A particle in a convex hexagon

The vertices are A(0, 0), B(5, 0), C(6, 1), D(6, 6), E(3, 6) and F(0, 2). Bound the lowest eigenvalue λ of the continuum −∇² with hard walls.

Bounds are rounded outwards (lower ones down, upper ones up), and mean energies are rounded up. Gaps and errors come from the printed bounds.

Each side has a linear function d that vanishes on it, and a point's distance from it is d/|∇d|.

side | function | length | value at (7/2, 5/2) | length/distance
AB | d₁ = y | 5 | 5/2 | 2
BC | d₂ = y + 5 − x | √2 | 4 | 1/2
CD | d₃ = 6 − x | 5 | 5/2 | 2
DE | d₄ = 6 − y | 3 | 7/2 | 6/7
EF | d₅ = 4x + 6 − 3y | 5 | 25/2 | 2
FA | d₆ = x | 2 | 7/2 | 4/7

The area is S = 29.5, the perimeter P = 21.414, and the last column adds up to Q = 7.9286. As 3d₁ + 4d₃ + d₅ = 30, the inradius is R ≤ 30/(3 + 4 + 5) ≤ 2.500. With j = 2.4048255… the first zero of J₀, the classical inequalities for convex regions give:

name | inequality | bound
Hersch | λ ≥ (π/2R)² | 0.3947
Makai | λ ≥ (πP/4S)² | 0.3250
Faber–Krahn | λ ≥ πj²/S | 0.6158
Pólya–Szegő | λ ≤ j²Q/2S | 0.7772
Pólya | λ ≤ (πP/2S)² | 1.301

Next, |∇ψ|² = (7/88)(∂xψ + 3∂yψ)² + (2/33)(3∂xψ − 2∂yψ)² + (1/24)(3∂xψ + ∂yψ)². The longest chords in these directions are 2×(1, 3) (between E and (1, 0)), (3/2)×(3, −2) (between C and (3/2, 4)) and 2×(3, 1) (between F and (6, 4)). On a chord t×v, the squared derivative along v costs at least π²/t², so λ ≥ π²(7/352 + 8/297 + 1/96) ≥ 0.5649.

Barta's bound is the infimum of −∇²φ/φ for a positive φ. With φ = d₁ d₃ d₄^0.6 d₅^0.6 d₆^0.5 that ratio is

0.24/d₄² + 6/d₅² + 0.25/d₆² + 1.2/(d₁d₄) + 3.6/(d₁d₅) + 4.8/(d₃d₅) + 1/(d₃d₆) − 2.16/(d₄d₅) − 2.4/(d₅d₆).

Exact Bernstein coefficients on 14 triangles show it to be at least 0.493. At (3.5, 2.6), where d = (2.6, 4.1, 2.5, 3.4, 12.2, 3.5), it is 0.4941. This bound is below Faber–Krahn's.

Crouzeix–Raviart elements prove λ₂ ≥ 1.46, so Temple's bound is mean − variance/(1.46 − mean). The trial states are d₁d₂d₃d₄d₅d₆ times a polynomial. The mean energy and variance below belong to the polynomial that is best for Temple, and Rayleigh's upper bound has its own.

degree | terms | mean | variance | Temple | Rayleigh | gap/Rayleigh | time
0 | 1 | 0.7233 | 0.133 | 0.5427 | 0.7233 | 25% | 5 ms
1 | 3 | 0.7344 | 0.13374 | 0.5500 | 0.7207 | 24% | 6 ms
2 | 6 | 0.7187 | 0.0915 | 0.5952 | 0.7036 | 15% | 7 ms
4 | 15 | 0.7381 | 0.08044 | 0.6266 | 0.6991 | 10% | 10 ms
6 | 28 | 0.73951 | 0.0684 | 0.6445 | 0.6978 | 7.6% | 20 ms
8 | 45 | 0.7390 | 0.05946 | 0.6565 | 0.69739 | 5.9% | 30 ms

Lehmann–Goerisch with 601 quintic finite-element functions gives 0.6971196 ≤ λ ≤ 0.6971205. Measured from the latter, Temple's error at degree 8 is about 150 times Rayleigh's. At F, with 143.1°, ψ grows as r^1.26, but these polynomials as r².